Delsarte–Yudin and Cohn–Woo three-point bounds for 31 axes on ℝP⁴ with the Riesz repulsion 1/r⁵

N = 31 undirected axes in ℝ⁵ act as classical particles. Two at an angle θ have the distance r = sin θ. The energy E sums 1/r⁵ over all 465 pairs, and E₀ is its minimum.

Bounds are rounded outwards (lower ones down, upper ones up). The percentages that pairs and triples leave or close come from the printed bounds.

With t = cos²θ, a pair has f(t) = 1/(1 − t)^(5/2). The zonal polynomials of ℝP⁴ are P₁ = (5t − 1)/4, P₂ = (21t² − 14t + 1)/8, P₃ = (429t³ − 495t² + 135t − 5)/64, P₄ = (2431t⁴ − 4004t³ + 2002t² − 308t + 7)/128, … By the addition theorem, each structure factor S_k = 1 + (2/31) Σ_pairs P_k(t) is a sum of squares. For h = Σ c_k P_k,
E = 480.5 c₀ − 15.5 h(1) + Σ_pairs (f − h) + 15.5 Σ_(k≥1) c_k S_k,
so E₀ ≥ 480.5 c₀ − 15.5 h(1) if h ≤ f and c₁, c₂, … ≥ 0.

Where should h touch f? The uniform moments are ⟨t^j⟩ = 1/5, 3/35, 1/21, … If S₁ to S_m vanished, a particle's 30 partners would have Σ t^j = 31⟨t^j⟩ − 1 = 26/5, 58/35, 10/21, … up to j = m. Rule m, the Gauss or Radau quadrature for these sums, puts w partners at each root t of a polynomial. As f's derivatives are nonnegative, its Hermite interpolant there is an h ≤ f. Each has c_k ≥ 0, and proves E₀ ≥ 15.5 Σ w f. The last column is the rule's own 1 + Σ w P_(m+1)(t), which no real configuration can make negative. All entries are calculated from the unrounded t and w.
m | polynomial | t (w) | f(t) | lower bound | S_(m+1)
1 | 75t − 13 | 0.173 (30) | 1.609 | 748 | −2.0
2 | t(91t − 29) | 0 (13.68), 0.319 (16.32) | 1.000, 2.610 | 872.1 | 0.35
At m = 3, 84t² − 21t − 1 has a root outside (0, 1). Rule 2 has S₄ = 2.7, S₅ = −0.30, S₆ = 1.3, S₇ = 1.2, S₈ = 1.1. Imposing S_k ≥ 0 up to k = 14 gives 875.4.

For an explicit h of degree 2, round the nodes to 0, 0.3, 0.3 (doubled where h is tangent). Calculated unrounded and shown to 3 decimals, f's divided differences are
order 0: 1, 2.439, 2.439
order 1: 4.797, 8.712
order 2: 13.047
h = 1 + 4.797t + 13.047t(t − 0.3)
= 1 + 0.883t + 13.047t²
= 2.295 + 7.665 P₁ + 4.97 P₂.
Here f − h = t(t − 0.3)² f⁽³⁾(ξ)/6 ≥ 0, h(1) = 14.93 and E₀ ≥ 871.

Could real particles follow rule 2? Call its shells A, B. The polynomials ℓ_a = Σ ℓ_ak P_k that are 1 on shell a and 0 on the others are 0.3724 − 2.5103 P₁, 0.6276 + 2.5103 P₁. Sums of their products would be uniform averages, so a pair in shell c, at t, would carry 31 Σ ℓ_ak ℓ_bk P_k(t)/n_k − ℓ_a(1)δ_bc − ℓ_b(1)δ_ac triangles with the other sides a and b, where n_k = 1, 14 counts harmonics. The table uses the unrounded t and ℓ.
ab on c | Gram determinant (best signs) | count
AA on A | 1 | 5.087
AB on A | 0.681 | 7.596
BB on A | 0.363 | 8.721
AA on B | 0.681 | 6.37
AB on B | 0.363 | 7.313
BB on B | 0.404 | 8.004
The counts aren't all integers.

For three distinct particles x, y, z let u = x·y, v = x·z, p = y·z − uv and q = (1 − u²)(1 − v²). The zonal polynomials of the azimuths about x become Q₀ = 1, Q₁ = p, Q₂ = (4p² − q)/3, Q₃ = 2p³ − pq, Q₄ = (16p⁴ − 12p²q + q²)/5, Q₅ = (16p⁵ − 16p³q + 3pq²)/3, … Averaged over triples, for i, j of the parity of k, M_k[i, j] = 29⟨u^i v^j Q_k⟩ + ⟨u^(i+j) (1 − u²)^k⟩ is positive semidefinite, by the same addition theorem, and the Gram determinant requires q ≥ p². A semidefinite program adds this up to total degree D, and interval arithmetic verifies its bound (D = 24 lost precision and is left out).
D | moments | nearest shells t (w) with w > 0.06, uncertified | lower bound | seconds
8 | 14 | 0.01 (14.3), 0.33 (15.7) | no gain | 0.3
12 | 33 | 0 (7.1), 0.02 (7.3), 0.33 (15.6) | 875.6 | 0.3
16 | 63 | 0 (10.1), 0.04 (4.1), 0.13 (1.1), 0.33 (14.7) | 879.0 | 1.9
20 | 107 | 0.0002 (9.9), 0.02 (2.8), 0.1 (2.7), 0.3 (1.5), 0.34 (13.1) | 879.7 | 6.5

The best of 1000 numerical descents has, numerically, 10 kinds of site, with t from 0 to 0.413. Its verified energy gives 879.7 ≤ E₀ ≤ 890.1. Pairs alone leave 1.7% of the upper bound. Triples close 0% of that at D = 8, 1.4% at D = 12, 24.5% at D = 16 and 29.3% at D = 20, leaving 1.2%.

At D = 16 the gain over pairs (uncertified) falls to 76% without q ≥ p², 94% without M₀, 38% without M₁, 40% without M₂, 32% without M₃, 52% without M₄ and 74% without M₅. These tests don't cover the other constraints. At D = 20, S₁ to S₆ are 0.00015, 0.0062, 0.47, 2.4, 0.15, 0.96 in the relaxed optimum and 0.0014, 0.029, 0.56, 2.2, 0.35, 0.94 in the trial. On the trial, the certificate's slack comes from M₂ (24%), penalized triangles (24%), M₄ (19%), M₅ (13%), M₃ (11%) and smaller terms (9%). No pair's slack can exceed the gap, so interval bounds on it show that a ground state has every r ≥ 0.41.